The second gap of the optical superlattice 8 cos 4x + 8 cos 8x − 12 cos 10x

An atom on the infinite line has H = −d²/dx² + V with V = 8 cos 4x + 8 cos 8x − 12 cos 10x, of period π, in recoil units. Bound the gap between bands 2 and 3.

Bounds are rounded outwards (lower ones down, upper ones up). Percentages, and bounds on the gap for this V, come from the printed numbers.

V is even, so by Floquet theory gap n lies between the levels aₙ and bₙ that grow out of cos nx and sin nx. Here they are a₂ and b₂, of period π. Subdividing the period proves V ≥ v = −17.5, against −28 from the amplitudes alone.

a₂ is the second level among 1, cos 2x, cos 4x, …, where
V × 1 = 8 cos 4x + 8 cos 8x − 12 cos 10x
V cos 2x = 4 cos 2x + 8 cos 6x − 6 cos 8x + 4 cos 10x − 6 cos 12x
V cos 4x = 4 + 4 cos 4x − 6 cos 6x + 4 cos 8x + 4 cos 12x − 6 cos 14x
V cos 6x = 8 cos 2x − 6 cos 4x + 4 cos 10x + 4 cos 14x − 6 cos 16x
V cos 8x = 4 − 6 cos 2x + 4 cos 4x + 4 cos 12x + 4 cos 16x − 6 cos 18x
Twice the mean of f(H − E)g, for f and g up to cos 8x, is the matrix

  [−2E, 0, 8, 0, 8]
  [0, 8 − E, 0, 8, −6]
  [8, 0, 20 − E, −6, 4]
  [0, 8, −6, 36 − E, 0]
  [8, −6, 4, 0, 64 − E]

At E = 5.05 its pivots in Gaussian elimination (exact in sign) are −10.1, 2.95, 21.3, 7.56 and −0.596. As two are negative, min–max gives a₂ < 5.05. On the omitted waves H − E ≥ q² + v − E, where q ≥ 10 is the wave number. So the Schur complement is at least the matrix minus Σ uuᵀ/(q² + v − E), with u each wave's column of couplings. For the lower bound take E = 4.64:

omitted | u | denominator
cos 10x | (−12, 4, 0, 4, 0) | 100 − 17.5 − 4.64 = 77.86
cos 12x | (0, −6, 4, 0, 4) | 144 − 17.5 − 4.64 = 121.86
cos 14x | (0, 0, −6, 4, 0) | 196 − 17.5 − 4.64 = 173.86
cos 16x | (0, 0, 0, −6, 4) | 256 − 17.5 − 4.64 = 233.86
cos 18x | (0, 0, 0, 0, −6) | 324 − 17.5 − 4.64 = 301.86

The entries that change are
(1, 1): −9.28 − 144/77.86 ≈ −11.12947
(1, 2): 0 + 48/77.86 ≈ 0.61649
(1, 4): 0 + 48/77.86 ≈ 0.61649
(2, 2): 3.36 − 16/77.86 − 36/121.86 ≈ 2.85908
(2, 3): 0 + 24/121.86 ≈ 0.19695
(2, 4): 8 − 16/77.86 ≈ 7.79450
(2, 5): −6 + 24/121.86 ≈ −5.80305
(3, 3): 15.36 − 16/121.86 − 36/173.86 ≈ 15.02164
(3, 4): −6 + 24/173.86 ≈ −5.86196
(3, 5): 4 − 16/121.86 ≈ 3.86870
(4, 4): 31.36 − 16/77.86 − 16/173.86 − 36/233.86 ≈ 30.90854
(4, 5): 0 + 24/233.86 ≈ 0.10263
(5, 5): 59.36 − 16/121.86 − 16/233.86 − 36/301.86 ≈ 59.04102

The pivots become −11.1, 2.89, 20.6, 7.28 and 0.691. As only one is negative, a₂ ≥ 4.64.

b₂ is the lowest level among sin 2x, sin 4x, sin 6x, …, where
V sin 2x = −4 sin 2x + 6 sin 8x + 4 sin 10x − 6 sin 12x
V sin 4x = −4 sin 4x + 6 sin 6x + 4 sin 8x + 4 sin 12x − 6 sin 14x
V sin 6x = 6 sin 4x + 4 sin 10x + 4 sin 14x − 6 sin 16x
V sin 8x = 6 sin 2x + 4 sin 4x + 4 sin 12x + 4 sin 16x − 6 sin 18x
V sin 10x = 4 sin 2x + 4 sin 6x + 4 sin 14x + 4 sin 18x − 6 sin 20x
Up to sin 10x the matrix is

  [−E, 0, 0, 6, 4]
  [0, 12 − E, 6, 4, 0]
  [0, 6, 36 − E, 0, 4]
  [6, 4, 0, 64 − E, 0]
  [4, 0, 4, 0, 100 − E]

At E = −0.72 its pivots are 0.720, 12.7, 33.9, 13.4 and −4.05. As one is negative, b₂ < −0.72. For the lower bound take E = −1.04:

omitted | u | denominator
sin 12x | (−6, 4, 0, 4, 0) | 144 − 17.5 + 1.04 = 127.54
sin 14x | (0, −6, 4, 0, 4) | 196 − 17.5 + 1.04 = 179.54
sin 16x | (0, 0, −6, 4, 0) | 256 − 17.5 + 1.04 = 239.54
sin 18x | (0, 0, 0, −6, 4) | 324 − 17.5 + 1.04 = 307.54
sin 20x | (0, 0, 0, 0, −6) | 400 − 17.5 + 1.04 = 383.54

The entries that change are
(1, 1): 1.04 − 36/127.54 ≈ 0.75774
(1, 2): 0 + 24/127.54 ≈ 0.18818
(1, 4): 6 + 24/127.54 ≈ 6.18818
(2, 2): 13.04 − 16/127.54 − 36/179.54 ≈ 12.71404
(2, 3): 6 + 24/179.54 ≈ 6.13367
(2, 4): 4 − 16/127.54 ≈ 3.87455
(2, 5): 0 + 24/179.54 ≈ 0.13367
(3, 3): 37.04 − 16/179.54 − 36/239.54 ≈ 36.80060
(3, 4): 0 + 24/239.54 ≈ 0.10019
(3, 5): 4 − 16/179.54 ≈ 3.91088
(4, 4): 65.04 − 16/127.54 − 16/239.54 − 36/307.54 ≈ 64.73070
(4, 5): 0 + 24/307.54 ≈ 0.07804
(5, 5): 101.04 − 16/179.54 − 16/307.54 − 36/383.54 ≈ 100.80500

The pivots become 0.758, 12.7, 33.8, 13.7 and 3.11. As none is negative, b₂ ≥ −1.04.

So 5.36 ≤ a₂ − b₂ ≤ 6.09. With other numbers of waves in each sector:

waves | b₂ | a₂ | uncertainty/gap | time
2 | [−1.3, 0.1] | [−1.6, 8.1] | 195% | 2 ms
3 | [−1.3, 0.1] | [1.9, 8.1] | 133% | 2 ms
4 | [−1.07, −0.56] | [4.3, 5.8] | 35% | 3 ms
5 | [−1.04, −0.72] | [4.64, 5.05] | 13% | 3 ms
6 | [−0.9977, −0.9959] | [4.66, 4.97] | 5.5% | 3 ms
7 | [−0.9977, −0.9962] | [4.694, 4.719] | 0.47% | 2 ms
8 | [−0.9977, −0.9964] | [4.695, 4.718] | 0.43% | 2 ms
9 | [−0.99759, −0.99699] | [4.6964, 4.6987] | 0.051% | 2 ms
10 | [−0.99757, −0.99742] | [4.69659, 4.69698] | 0.0095% | 3 ms
11 | [−0.99756169, −0.99756135] | [4.69660, 4.69675] | 0.0026% | 2 ms
12 | [−0.99756169, −0.99756147] | [4.696611, 4.696623] | 0.00021% | 3 ms

The gap therefore lies in [5.69417247, 5.69418469]. Against a₂ ≈ 4.6966, the upper bound from five waves, 5.0432, is 0.3466 too high and the lower one, 4.6472, is 0.0494 too low. Using the smallest denominator throughout would leave it 0.2460 too low. Aronszajn's projection of V − v on the same waves leaves it 0.0349 too low.

Perturbatively, a₂ − b₂ is about twice the amplitude for scattering from wave number −2 to 2. Keeping only forward steps:
−2 → 2: 4
Twice that is about 8.00, which is 1.40 times the true value.

Changing one amplitude:

amplitude of cos 10x | a₂ − b₂
12 | [5.69, 5.70]
0 | [5.94, 5.95]
−6 | [5.87, 5.88]
−12 | [5.69, 5.70]
−24 | [5.05, 5.06]
−36 | [4.26, 4.27]